Ground-state phase diagram of the Ising model on the Kekulé-distorted honeycomb lattice

The infinite Kekulé-distorted honeycomb lattice has sites (0,−2), (2,−2), (−2,0), (2,0), (−2,2), (0,2), repeated with periods (7,0) and (0,7), with metric R² = x² + xy + y². Each site has a spin σ = ±1, and H = Σ J σᵢσⱼ + Σ Y σᵢσⱼσₖσₗ, counting each pair once, with couplings labelled by symmetry class. Y acts on every image of the 4-site cluster (−2,0), (2,0), (−2,2), (0,2) (1 per site).

class | R² | example | pairs per site
1 | 4 | (2,0) to (0,2) | 1
2 | 9 | (2,0) to (5,0) | 1/2
3 | 12 | (−2,0) to (0,2) | 1

Bound the ground-state energy per site, E₀, for all real J₁, J₂, J₃ and Y.

With spatial averages C = ⟨σᵢσⱼ⟩ and U = ⟨σᵢσⱼσₖσₗ⟩, the energy per site is E = J₁C₁ + (1/2)J₂C₂ + J₃C₃ + YU. An inequality that holds in every state of a small cluster can be averaged over all the cluster's symmetry images. That makes it a linear constraint on these moments in any configuration, periodic or not. Below, a, b, c, … are the values on a cluster's sites, in order, and brackets give the classes of their pairs.

On the triangle a (2,0), b (−2,2), c (0,2) [ac, bc in class 1; ab in 3], ⟨(a+b−c)²⟩ = 3 − 4C₁ + 2C₃ ≥ 1, as the sum is odd, so L₁ = 1 − 2C₁ + C₃ ≥ 0.
On the equilateral triangle a (2,−2), b (−2,0), c (0,2) [all pairs in class 3], (a+b+c)² ≥ 1 gives L₂ = 1 + 3C₃ ≥ 0.
On the sites of L₁, (a+b+c)² ≥ 1 gives L₃ = 1 + 2C₁ + C₃ ≥ 0.
On a (−2,0), b (2,0), c (−2,2), d (0,2), add these lines, whose means follow the arrows:
  −(ac + bd) → −2C₁
  abcd → U
Over 2⁴ states the least sum is −1, so L₄ = 1 − 2C₁ + U ≥ 0.
On the sites of L₄, add:
  −(ad + bc) → −2C₃
  abcd → U
Over 2⁴ states the least sum is −1, so L₅ = 1 − 2C₃ + U ≥ 0.
On the sites of L₄, add:
  ac + bd → 2C₁
  abcd → U
Over 2⁴ states the least sum is −1, so L₆ = 1 + 2C₁ + U ≥ 0.
On a (0,−2), b (−2,0), c (2,0), d (−2,2), e (0,2), add:
  ac → C₃
  −(abde + bcde) → −2U
Over 2⁵ states the least sum is −1, so L₇ = 1 + C₃ − 2U ≥ 0.
On a (2,0), b (5,0), c (0,2), d (5,2), e (0,5), add:
  −bd − 2ac → −3C₁
  2ce + ab → 3C₂
  de − ae → 0, in a further class 5, with R² = 19
Over 2⁵ states the least sum is −4, so L₈ = 4 − 3C₁ + 3C₂ ≥ 0.
On the sites of L₈, add:
  2ac + bd → 3C₁
  −ab − 2ce → −3C₂
  de − ae → 0, in class 5
Over 2⁵ states the least sum is −4, so L₉ = 4 + 3C₁ − 3C₂ ≥ 0.
On the regular hexagon a (0,−2), b (2,−2), c (−2,0), d (2,0), e (−2,2), f (0,2), add:
  abcd + abce + abdf + acef + bdef + cdef → 6U
Over 2⁶ states the least sum is −2, so L₁₀ = 1 + 3U ≥ 0.

These, with the obvious 1 + C₂ ≥ 0 and 1 − C₂ ≥ 0, enclose a polytope with 18 vertices. As E is linear, its least value at a vertex bounds E₀ from below.

vertex | k with Lₖ = 0 | C₁ | C₂ | C₃ | U | E
I | 1, 4, 5, 7 | 1 | 1 | 1 | 1 | (2J₁ + J₂ + 2J₃ + 2Y)/2
II | 1, 2, 4, 8, 10 | 1/3 | −1 | −1/3 | −1/3 | (2J₁ − 3J₂ − 2J₃ − 2Y)/6
III | 2, 3, 6, 9, 10 | −1/3 | 1 | −1/3 | −1/3 | (3J₂ − 2J₁ − 2J₃ − 2Y)/6
IV | 3, 5, 6, 7 | −1 | −1 | 1 | 1 | (2J₃ + 2Y − 2J₁ − J₂)/2
V | 1, 4, 5, 7, 8 | 1 | −1/3 | 1 | 1 | (6J₁ − J₂ + 6J₃ + 6Y)/6
VI | 4, 5, 10 | 1/3 | 1 | 1/3 | −1/3 | (2J₁ + 3J₂ + 2J₃ − 2Y)/6
VII | 1, 2, 7 | 1/3 | 1 | −1/3 | 1/3 | (2J₁ + 3J₂ − 2J₃ + 2Y)/6
VIII | 4, 5, 8, 10 | 1/3 | −1 | 1/3 | −1/3 | (2J₁ − 3J₂ + 2J₃ − 2Y)/6
IX | 1, 2, 7, 8 | 1/3 | −1 | −1/3 | 1/3 | (2J₁ − 3J₂ − 2J₃ + 2Y)/6
X | 5, 6, 9, 10 | −1/3 | 1 | 1/3 | −1/3 | (3J₂ + 2J₃ − 2J₁ − 2Y)/6
XI | 2, 3, 7, 9 | −1/3 | 1 | −1/3 | 1/3 | (3J₂ + 2Y − 2J₁ − 2J₃)/6
XII | 2, 3, 7 | −1/3 | −1 | −1/3 | 1/3 | (2Y − 2J₁ − 3J₂ − 2J₃)/6
XIII | 3, 5, 6, 7, 9 | −1 | 1/3 | 1 | 1 | (J₂ + 6J₃ + 6Y − 6J₁)/6
XIV | 5, 7, 8 | 1/3 | −1 | 1 | 1 | (2J₁ − 3J₂ + 6J₃ + 6Y)/6
XV | 5, 7, 9 | −1/3 | 1 | 1 | 1 | (3J₂ + 6J₃ + 6Y − 2J₁)/6
XVI | 1, 2, 4, 10 | 1/3 | 1 | −1/3 | −1/3 | (2J₁ + 3J₂ − 2J₃ − 2Y)/6
XVII | 2, 3, 6, 10 | −1/3 | −1 | −1/3 | −1/3 | (−2J₁ − 3J₂ − 2J₃ − 2Y)/6
XVIII | 5, 6, 10 | −1/3 | −1 | 1/3 | −1/3 | (2J₃ − 2J₁ − 3J₂ − 2Y)/6

Periodic structures realize these:
I: σ = +1 everywhere.
II: σ = −1 only where 2x + y ≡ 2, 4 mod 7 (6-site cell).
III: σ = +1 only where x ≡ 0 mod 7 (6-site cell).
IV: σ = −1 only where x − y ≡ 2, 3 mod 7 (6-site cell).
V: σ = −1 only where y ≡ 0 mod 2 (12-site cell).
VI: σ = +1 only where 2x − y ≡ 2, 5 mod 14 (12-site cell).
VII: σ = −1 only where y ≡ 2, 5 mod 14 (12-site cell).
VIII: σ = −1 only where 2x + y ≡ 2, 4, 11, 12 mod 14 (12-site cell).
IX: σ = −1 only where 2x − y ≡ 1, 2, 3, 8, 10, 12 mod 14 (12-site cell).
X: σ = −1 only where 2x + y ≡ 2, 4, 5, 10 mod 14 (12-site cell).
XI: σ = −1 only where 2x − y ≡ 1, 2, 5, 6, 8, 13 mod 14 (12-site cell).
XII: σ = −1 only where 2x − y ≡ 1, 2, 3, 4, 12, 13 mod 14 (12-site cell).
XIII: σ = −1 only where 2x + y ≡ 2, 5, 10, 11 mod 14 (12-site cell).
XIV: σ = −1 only where x − y ≡ 2, 4, 12, 17, 18, 19 mod 21 (18-site cell).
XV: σ = +1 only where x − y ≡ 0 mod 3 (18-site cell).
XVI: σ = −1 only at (5,−5), (7,−5), (2,−2), (7,−2), (2,0), (5,0), (0,2), (5,2), (0,5), (2,5), (2,7), (5,7), with periods (14,0), (0,14) (24-site cell).
XVII: σ = −1 only at (5,−5), (−5,−2), (0,−2), (7,−2), (−2,0), (2,0), (0,2), (5,2), (7,2), (−5,5), (−2,7), (2,7), with periods (14,0), (0,14) (24-site cell).
XVIII: σ = −1 only where 6x − 5y ≡ 1, 2, 3, 4, 5, 6, 9, 11, 13, 25, 27, 29, 30, 32, 37, 39, 40, 41 mod 42 (36-site cell).

As all 18 are realized, the bound is always exact. A realized vertex is a ground state wherever no adjacent vertex (in brackets) is lower, for example:
XVI: J₁ + 2J₃ + 2Y ≥ 0 (I), J₂ ≤ 0 (II), J₁ ≤ 0 (III), J₃ ≥ 0 (VI), Y ≥ 0 (VII).
XVII: J₁ ≥ 0 (II), J₂ ≥ 0 (III), 2J₃ + 2Y ≥ J₁ (IV), Y ≥ 0 (XII), J₃ ≥ 0 (XVIII).
XVIII: J₃ + 2Y ≥ J₁ (IV), J₁ ≥ 0 (VIII), J₂ ≥ 0 (X), J₃ ≤ 0 (XVII).

The last table starts from the box in which each moment has its own range, and admits the Lₖ by cluster size. It counts the region's vertices and those that a structure realizes. The searches whose results were kept took 0.5 s.

inequalities | vertices | realized | relative volume
none | 16 | 2 | 8.38
up to 3 sites | 16 | 2 | 3.72
up to 4 sites | 16 | 6 | 1.68
up to 5 sites | 20 | 16 | 1.13
up to 6 sites | 18 | 18 | 1.00